Four spinless fermions in a tilted box with a barrier, in one dimension

Four spinless fermions (ħ = m = 1) move in the continuum between hard walls at x = ±8, in the potential v(x) = 0.05x + χ[−0.25, 0.25], where χ is 1 on its interval and 0 elsewhere. They have the Rydberg-dressed repulsion w(r) = 0.5/[1 + r⁶]. E is the lowest level, and E′ the second level.

Bounds, including those on one-particle levels, are rounded outwards (lower ones down, upper ones up). Gaps come from the printed numbers.

The lowest one-particle levels are:
orbital | free wavenumber | energy to first order in v | certified at least
1 | (1/16)π | 0.0193 + 0.0624 | −0.1463
2 | (1/8)π | 0.0771 + 0.0002 | 0.0821
3 | (3/16)π | 0.1735 + 0.0621 | 0.2234
4 | (1/4)π | 0.3084 + 0.0008 | 0.3896
5 | (5/16)π | 0.4819 + 0.0613 | 0.5090
6 | (3/8)π | 0.6940 + 0.0018 | 0.7675
7 | (7/16)π | 0.9446 + 0.0601 | 0.9702
Dropping w gives E ≥ −0.1463 + 0.0821 + 0.2234 + 0.3896 = 0.5488.

A preliminary trial state gives E ≤ 0.62. Bazley's inequality w ≥ P[P(w + c)⁻¹P]⁻¹P − c holds for any projection P and shift c > 0. If P keeps the orbital products with energy under the cutoff 0.62 + 6c, all others stay at or above 0.62, and a finite matrix gives the bound. Projected singly, the pairs in the orbitals (1,2,3,4), even or odd under exchange, would trade means for harmonic means:
pair | number | ⟨w⟩ | 1/⟨1/(w + 0.05)⟩ − 0.05
(1,2) odd | 1 | 0.103 − 0.085 ≈ 0.018 | 0.005
(1,3) odd | 1 | 0.0169 − 0.0131 ≈ 0.0038 | 0.0010
(1,4) odd | 1 | 0.065 − 0.047 ≈ 0.018 | 0.005
(2,3) odd | 1 | 0.0272 − 0.0225 ≈ 0.0047 | 0.0013
(2,4) odd | 1 | 0.070 − 0.051 ≈ 0.019 | 0.005
(3,4) odd | 1 | 0.0565 − 0.0450 ≈ 0.0115 | 0.0031
First order is about 0.5488 + 0.018 + 0.0038 + 0.018 + 0.0047 + 0.019 + 0.0115 ≈ 0.624. The cutoff 0.92 keeps three states and gives 0.570. The best trial state's main configurations in the first eight orbitals have these uncertified weights.
orbitals | energy | in that matrix's lowest state | in the best trial state
(1,2,3,4) | −0.1463 + 0.0821 + 0.2234 + 0.3896 = 0.5488 | 0.9964 | 0.9578
(1,2,3,5) | −0.1463 + 0.0821 + 0.2234 + 0.5090 = 0.6682 | 0.0036 | 0.0384
(1,2,5,6) | −0.1463 + 0.0821 + 0.5090 + 0.7675 = 1.2123 | left out | 0.0005
(2,3,4,5) | 0.0821 + 0.2234 + 0.3896 + 0.5090 = 1.2041 | left out | 0.0005
(1,3,4,6) | −0.1463 + 0.2234 + 0.3896 + 0.7675 = 1.2342 | left out | 0.0003
(1,3,4,7) | −0.1463 + 0.2234 + 0.3896 + 0.9702 = 1.4369 | left out | 0.0002
all others | – | under 0.0005 | 0.0023

Rayleigh–Ritz gives upper bounds, and gaps are relative to w's effect, 0.0648.
c | cutoff | states | lower | upper | gap | time
0.05 | 0.92 | 3 | 0.570 | 0.619 | 76% | 50 ms
0.15 | 1.52 | 16 | 0.586 | 0.618 | 49% | 60 ms
0.3 | 2.42 | 62 | 0.598 | 0.616 | 28% | 80 ms
0.5 | 3.62 | 176 | 0.6054 | 0.6146 | 14% | 0.11 s
1 | 6.62 | 775 | 0.6115 | 0.6136 | 3.2% | 0.52 s
At the fixed cutoff 3.62, c = 0.025 gives 0.5804, c = 0.25 gives 0.6003, c = 0.5 gives 0.6054 and c = 0.55 gives only the omitted states' 3.62 − 6 × 0.55 = 0.32. Altogether 0.6115 ≤ E ≤ 0.6136.

The same method encloses the other states.
state | bound without w | main orbitals and weight | lower | upper | minus E
second level | 0.6682 | (1,2,3,5), 95% | 0.7320 | 0.7343 | [0.1184, 0.1228]
third level | 0.8344 | (1,2,4,5), 97% | 0.9181 | 0.9211 | [0.3045, 0.3096]

Other repulsions give:
w | E | E′ − E
0.05/[1 + r⁶] | [0.55639, 0.55652] | [0.11872, 0.11896]
0.125/[1 + r⁶] | [0.56668, 0.56720] | [0.11787, 0.11887]
0.25/[1 + r⁶] | [0.5823, 0.5840] | [0.1166, 0.1200]
0.75/[1 + r⁶] | [0.6313, 0.6399] | [0.1151, 0.1347]